Free energy of a spin-1/2 Heisenberg cluster on the truncated tetrahedron

Quantum spins a, b, c, d, e, f, g, h, i, j, k, l of size 1/2 have H = ΣJ S·S′ = a·b + a·c + a·j + b·c + b·g + c·d + d·e + d·l + e·f + e·l + f·g + f·h + g·h + h·i + i·j + i·k + j·k + k·l. With ħ and Boltzmann's constant 1, bound F = −T ln Z at T = 1.

Bounds are rounded outwards (lower ones down, upper ones up), and the gaps between them come from the printed numbers.

There are 2¹² = 4096 states. With X = S(S + 1) = 3/4, the means mₙ of Hⁿ over them are m₁ = 0, m₂ = ΣJ²XX′/3 = (18×(3/4)²)/3 = 27/8 and, with four triangles, abc, del, fgh and ijk, m₃ = (2/3)ΣΠ(JX) − ΣJ³XX′/6 = (2/3)(4×27/64) − (81/8)/6 = −9/16. Exact integer traces give the next ones as 117/4, −495/32, 11745/32, −24255/64.

Adding angular momenta, b·(a + g) ≥ −1, c·(a + b + d) ≥ −5/4, j·(a + i + k) ≥ −5/4, e·(d + f + l) ≥ −5/4, l·(d + k) ≥ −1, (f·g + f·h + g·h) ≥ −3/4 and i·(h + k) ≥ −1, so H ≥ −15/2. Parallel spins give the ceiling 9/2.

Z/4096 is the mean over the spectrum of φ(x) = exp(−x), whose derivatives alternate in sign. A Gauss, Radau or Lobatto rule replaces the spectrum by a few weighted nodes with the same first K moments. It fixes none, one or both of those two ends as nodes, and the others are the roots of an orthogonal polynomial. By Hermite's remainder it overestimates Z if it has a node at −15/2, and otherwise underestimates it.
K = 2: Radau gives (3/53) φ(−15/2) + (50/53) φ(9/20) ≈ 102.3 + 0.6, so F ≥ −12.952.
   Radau gives (6/7) φ(−3/4) + (1/7) φ(9/2) ≈ 1.815 + 0.002, so F ≤ −8.914.
K = 3: Lobatto gives (141/6208) φ(−15/2) + 0.8780 φ(−17/54) + (413/4160) φ(9/2) ≈ 41.07 + 1.20 + 0.001, so F ≥ −12.062.
   Gauss, from the roots of 24x² + 4x − 81, gives 0.47734 φ((−1 − √487)/12) + 0.5227 φ((−1 + √487)/12) ≈ 3.264 + 0.090, so F ≤ −9.527.
K = 4: Radau, from the roots of 1652x² − 988x − 5007, gives 0.005964 φ(−15/2) + 0.5685 φ(−1.467) + 0.4255 φ(2.065) ≈ 10.78 + 2.47 + 0.05, so F ≥ −10.906.
   Radau, from the roots of 188x² + 284x − 445, gives 0.32185 φ(−2.4692) + 0.6373 φ(0.9586) + (379/9280) φ(9/2) ≈ 3.802 + 0.244 + 0.0005, so F ≤ −9.715.
K = 5: Lobatto, from the roots of 2000x² + 1538x − 5201, gives 0.0025277 φ(−15/2) + 0.40747 φ(−2.0423) + 0.55905 φ(1.2733) + 0.030955 φ(9/2) ≈ 4.570 + 3.141 + 0.156 + 0.0003, so F ≥ −10.381.
   Gauss, from the roots of 3032x³ + 1484x² − 26030x − 3303, gives 0.17143 φ(−3.1251) + 0.6069 φ(−0.1262) + 0.2217 φ(2.762) ≈ 3.902 + 0.689 + 0.014, so F ≤ −9.844.
K = 6: Radau, from the roots of x³ − 0.46699x² − 8.0131x + 1.8095, gives 0.00085217 φ(−15/2) + 0.23708 φ(−2.7216) + 0.58664 φ(0.2243) + 0.17543 φ(2.964) ≈ 1.541 + 3.605 + 0.469 + 0.009, so F ≥ −10.045.
   Radau, from the roots of x³ + 2.25244x² − 5.92184x − 5.26244, gives 0.108446 φ(−3.51197) + 0.52673 φ(−0.74684) + 0.3479 φ(2.006) + 0.01695 φ(9/2) ≈ 3.634 + 1.112 + 0.047 + 0.0002, so F ≤ −9.884.

Twenty traces took 26 s. Gaps are relative to −T ln 4096 − F, which is 1.59 at the last row's midpoint, and some odd K are skipped.
K | F ≥ | F ≤ | gap
6 | −10.045 | −9.884 | 10%
7 | −9.954 | −9.903 | 3.2%
8 | −9.921 | −9.908 | 0.82%
9 | −9.9136 | −9.9106 | 0.19%
10 | −9.91178 | −9.91112 | 0.042%
12 | −9.911289 | −9.911261 | 0.0018%
14 | −9.91126764 | −9.91126680 | 5.3×10⁻⁵%
For the lower bound at K = 6, the bond-by-bond floor −27/2 gives −11.286, and the floor −5.71 from a certified diagonalization gives −9.961.

The susceptibility has χT = tr M²e^(−H/T)/Z, with M = ΣSᶻ. The same rules bound that trace, on the spectrum weighted by M², and it is divided by the opposite bound on Z. The mean of M² over all states is ΣX/3 = 3, that of M²H is (2/9)ΣJXX′ = 9/4, and higher powers of H give 45/4, 159/8, 1665/16, 15699/64. With K = 12:
T | F ≥ | F ≤ | χT ≥ | χT ≤
4 | −33.696 | −33.695 | 2.475 | 2.476
2 | −17.477 | −17.476 | 2.035 | 2.036
1 | −9.912 | −9.911 | 1.405 | 1.406
1/2 | −6.85 | −6.82 | 0.75 | 0.83
1/4 | −6.58 | −5.78 | 0.01 | 19.51